Weighted clusters for a compass–Γ-type model on the ruby lattice, K = (1, 1), Γ = 1

Spins 1/2 with Pauli matrices σ = (X, Y, Z) sit on the infinite ruby lattice (3.4.6.4). Its 2D cell has six sites (A1 to A6), and A4(1,0) is A4 shifted by (1,0) cells. Each cell's twelve bonds form two symmetry classes:
class 1, K₁ = 1: x-bonds A1–A2, A1–A6, A2–A6; y-bonds A3–A4, A3–A5, A4–A5 (making triangles)
class 2, K₂ = 1: x-bonds A1–A3, A2–A4(1,0), A5–A6(0,−1); y-bonds A1–A4(0,1), A2–A5, A3–A6(−1,0) (making hexagons)
H = Σ K σᵞᵢσᵞⱼ + Γ Σ (σᵅᵢσᵝⱼ + σᵝᵢσᵅⱼ) counts each bond once, with Γ = 1. Here γ is the bond's own axis, and α and β are the other two. Bound the ground-state energy per site, e.

Bounds are rounded outwards (lower ones down, upper ones up), and a tiny safety margin can shift even round values. Unless stated otherwise, gaps and percentages come from the printed numbers.

Let k₁, k₂ be the means of ⟨σᵞσᵞ⟩ over each class and g₁, g₂ those of ⟨σᵅσᵝ + σᵝσᵅ⟩ over each class. Then e = k₁ + k₂ + g₁ + g₂. A symmetry that permutes the bonds' axes permutes X, Y and Z with them, by a rotation that includes time reversal if the permutation is odd. One bond is diagonal in Bell states, with levels −1, −1, −1, 3. Term by term, e ≥ −2 × 1 = −2.0000.

Any state bounds e from above. These repeat a unit along the given cell vectors, perhaps with commuting or disjoint gates on top, so that interval arithmetic can evaluate them on the infinite lattice.
optimized unit | repeated by | e ≤
twelve unentangled spins | (1,0) (1,−2) | −1.7376
twelve spins with 24 commuting gates exp(−iθSᶻSᶻ), one a bond, in local axes | (1,0) (1,−2) | −1.7431
one 12-site cluster | (1,0) (1,−2) | −1.7435
two 12-site clusters joined by six 4-site gates | (2,−4) (1,0) | −1.7439

For Anderson's cluster bound, spread one cell's total couplings, 6 for k₁, 6 for k₂, 6 for g₁ and 6 for g₂, over the matching terms in a cluster, to make an operator W. Averaged over its symmetry copies, ⟨W⟩ = 6e in the ground state, so e ≥ λ/6 for its lowest eigenvalue λ. The weights can be tuned, and other terms added with weights that cancel over equivalent places, since neither changes that average. These are five of 38 clusters tried with tuned weights, each the best trade-off of bound and simplicity in its size range, except III, picked as a weaker contrast:
I, A1 with three of its four neighbours and one further site: A1, A2, A6, A4(0,1), A5(0,1)
II, a square with two of its six neighbours: A1, A2, A5, A3, A4, A6
III, a class-1 triangle with three of its six neighbours: A1, A2, A6, A3, A4(1,0), A5(0,1)
IV, a square with four of its six neighbours: A1, A2, A5, A3, A4, A6, A4(0,1), A6(0,−1)
V, a square with four of its six neighbours and two further sites: A1, A2, A5, A3, A4, A6, A4(0,1), A6(0,−1), A1(0,−1), A5(0,1)

The table has certified lower bounds on e, with the number of free weights in brackets. The gap is from a row's best bound to the best trial state's energy, relative to that energy's magnitude, 1.7439.
cluster | sites | bonds by class | equal weights | tuned weights | added pair terms | added four-site terms | gap | seconds
I | 5 | 4+2 | −2.0001 | −1.9590 (8) | −1.7735 (46) | −1.7700 (82) | 1.5% | 0.4
II | 6 | 6+2 | −1.9239 | −1.9027 (4) | −1.7692 (20) | not run | 1.5% | 0.1
III | 6 | 3+3 | −2.0001 | none free | −1.7652 (3) | none free | 1.2% | <0.1
IV | 8 | 6+4 | −1.9329 | −1.8800 (6) | −1.7567 (48) | not run | 0.73% | 1
V | 10 | 8+6 | −1.9455 | −1.8703 (10) | not run | not run | 7.2% | 4
On IV, tuned weights close 28% of the gap from −1.9329 and added pair terms 65%.

Number the sites of IV from 1 to 8. Each row's terms share its weight evenly.
for | terms | equal weight | mean in a ground state of that W | tuned weight
k₁ | 1–2, 3–4 | 2 | −0.100 | 0.2
k₁ | 1–6, 3–5 | 2 | 0.005 | 2.8
k₁ | 2–6, 4–5 | 2 | 0.007 | 3
k₂ | 1–4, 2–3 | 3 | −0.154 | 5.1
k₂ | 1–7, 3–8 | 3 | −0.657 | 0.9
g₁ | 1–2, 3–4 | 2 | −0.898 | 0.7
g₁ | 1–6, 3–5 | 2 | −0.929 | 2.8
g₁ | 2–6, 4–5 | 2 | −0.931 | 2.5
g₂ | 1–4, 2–3 | 3 | −0.814 | 4.7
g₂ | 1–7, 3–8 | 3 | −0.343 | 1.3
Equal weights let k₂ be −0.657 on 1–7 but −0.154 on the equivalent 1–4. Tuning gives these two terms the weights 0.45 and 2.6, and both means become −0.312 in a mixture of the tuned W's lowest states. With these rounded weights, interval Cholesky factorization proves W ≥ −11.2824, so e ≥ −1.8804. The table's −1.8800 comes from a separate certificate, with the weights tuned to seven decimals.

That optimum still tells apart operators that the lattice makes equivalent. Added terms equalize the sets (a), (b) and (c) in turn, each the best of up to four tried, using six of the 42 further free weights.
set | added terms | mean just before its turn | weight
(a) | Z₁X₃, Y₁Z₃ | −0.366 | −0.11
(a) | X₅Z₈, Y₆Z₇ | 0.327 | 0.42
(a) | Z₆X₇, Z₅Y₈ | −0.475 | −0.31
(b) | X₁Z₂, Y₃Z₄ | 0.171 | 0.57
(b) | Z₁X₆, Z₃Y₅ | 0.110 | −0.05
(b) | X₂Z₆, Y₄Z₅ | −0.174 | −0.52
(c) | X₁X₃, Y₁Y₃ | −0.130 | 0.47
(c) | X₅X₈, Y₆Y₇ | −0.402 | −0.56
(c) | X₆X₇, Y₅Y₈ | −0.157 | 0.09
The ten earlier weights are now 1.05, 2.36, 2.59, 4.67, 1.33, 1.37, 2.16, 2.47, 4.4, 1.6. With this rounding, W ≥ −10.7628, so e ≥ −1.7938, a gain of 0.0866. With unrounded weights, the three steps bring 74%, 12% and 14% of the gain. The table's −1.7567 comes from a separate certificate, with all 48 free weights tuned to seven decimals.

The best lower bound is the table's entry for IV with added pair terms, whose certificate isn't printed. So −1.7567 ≤ e ≤ −1.7439, which is 0.0063 to 0.0191 below the unentangled state's −1.7376. Diagonalizing 12 sites with periods (1,0) (1,−2) gives an uncertified −1.7459.
uncertified mean | optimum of cluster IV | best trial state | difference × coefficient in e
k₁ | −0.1032 | −0.1108 | −0.0076
k₂ | −0.2917 | −0.2932 | −0.0015
g₁ | −0.7096 | −0.6919 | 0.0177
g₂ | −0.6522 | −0.6480 | 0.0042
The last column adds up to 0.0128, which is cluster IV's gap.

Retuning cluster IV, without added terms, at other values of Γ gives these bounds, beside its uncertified means:
Γ | e ≥ | k₁ | k₂ | g₁ | g₂
0.25 | −1.0606 | −0.25 | −0.65 | −0.37 | −0.27
0.5 | −1.2646 | −0.19 | −0.58 | −0.61 | −0.39
0.75 | −1.5432 | −0.12 | −0.51 | −0.74 | −0.47
1.25 | −2.2887 | −0.02 | −0.12 | −0.90 | −0.81
1.5 | −2.7288 | 0.005 | −0.04 | −0.93 | −0.86
2 | −3.6454 | 0.05 | 0.04 | −0.96 | −0.91
Used as a trial state at another Γ, the original ground state has energy e + (g₁ + g₂)(Γ − 1), which can't be below that row's bound. Since e ≤ −1.7439, Γ = 2 gives g₁ + g₂ ≥ (−3.6454 + 1.7439)/1 ≥ −1.902 and Γ = 0.5 gives g₁ + g₂ ≤ (−1.2646 + 1.7439)/(−0.5) ≤ −0.958.